The transverse-field Ising model on a ring of 9 with third-neighbour bonds, at Γ = 2

With Pauli matrices on 9 sites, H = C − Γ Σ Xᵢ and C = Σ J ZᵢZⱼ over 18 bonds:
J = 1 on the path 1–2–…–9, 1–4, 1–7, 1–9, 2–5, 2–8, 3–6, 3–9, 4–7, 5–8, 6–9
Bound the lowest energy E₀.

Bounds are rounded outwards (lower ones down, upper ones up), and the values g(b) are rounded down before they are summed. Errors come from the printed bounds.

C is least, −10, in 18 configurations, such as {1,3,5,7} down, which frustrates 1–7, 2–8, 6–9, 8–9. So −10 − 9×2 = −28 ≤ E₀ ≤ −18, the energy with every X = 1. Give each site half of its bonds' energy, of size at most ½Σ|J|. Xᵢ anticommutes with that, so E₀ ≥ −9×√(2² + 2²) ≥ −25.456. That ignores frustration. Sharing out only 0.65C, and bounding the rest by C's minimum, E₀ ≥ −0.35×10 − 9×√(2² + 1.3²) ≥ −24.969.

No off-diagonal element is positive, so E₀ ≥ min Hψ/ψ over configurations, for any ψ > 0 (Barta). Take ψ = r^(C/2) with r = 0.819. If flipping site i raises C by 2bᵢ, then Hψ/ψ = Σ g(bᵢ) with g(b) = −b/2 − 2×0.819ᵇ, which is at least −2.9 at b = 4, −2.342 at 2, −2 at 0, −1.982 at −2, −2.446 at −4. The worst configuration at each value of C:
C | configurations | down spins of the worst | Hψ/ψ
−10 | 18 | {1,3,5,7} | 3g(4) + 4g(2) + 2g(0) ≥ −22.068
−6 | 54 | {1,3,5} | 3g(4) + 2g(2) + 2g(0) + 2g(−2) ≥ −21.348
−2 | 180 | {1,3,6} | g(4) + 3g(2) + 3g(0) + g(−2) + g(−4) ≥ −20.354
2 | 198 | {1,3} | 2g(4) + 3g(0) + 2g(−2) + 2g(−4) ≥ −20.656
6 | 42 | {1,4} | 2g(2) + g(0) + 4g(−2) + 2g(−4) ≥ −19.504
10 | 18 | {1} | g(4) + 4g(−2) + 4g(−4) ≥ −20.612
18 | 2 | {} | 9g(−4) ≥ −22.014
So Barta's bound is E₀ ≥ −22.068.

The eigenvector certifies −20.43316 ≤ E₀ ≤ −20.43315. It has mean X ≈ 0.85, and weight ≈ 0.32 on the 18 minima of C. Optimized Barta and Rayleigh bounds, with sizes counted after symmetry, and errors from that upper end relative to the 2.43315 that it gains below −18:
  log ψ ∝ C (1 parameter): −22.059 (67%) and −20.339 (3.9%)
  a weight per bond (2 parameters): −21.667 (51%) and −20.359 (3.0%)
  + ZᵢZⱼ at distance 2 (4 parameters): −20.583 (6.2%) and −20.4303 (0.12%)
  + any function of each bᵢ (6 parameters): −20.521 (3.6%) and −20.4319 (0.051%)
Minimizing ⟨H⟩ subject only to ⟨O†O⟩ ≥ 0 needs no enumeration. It gives −20.764 (14%; 13 moments) with O spanned by 1 and single Paulis, −20.764 (14%; 28 moments) with bond ZZ too and −20.447 (0.57%; 164 moments, 0.3 s) with all bond strings.

The two simple lower bounds at other fields, each retuned, with wC shared out among the sites and the rest bounded by C's minimum:
Γ | w | anticommutation ≥ | r | Barta ≥ | E₀ ≤
0.25 | 0.1 | −11.89 | 0.53 | −10.85 | −10.61
1 | 0.35 | −17.49 | 0.724 | −14.93 | −13.76
3 | 1 | −32.45 | 0.866 | −30.07 | −28.54
10 | 1 | −91.79 | 0.9531 | −91.10 | −90.44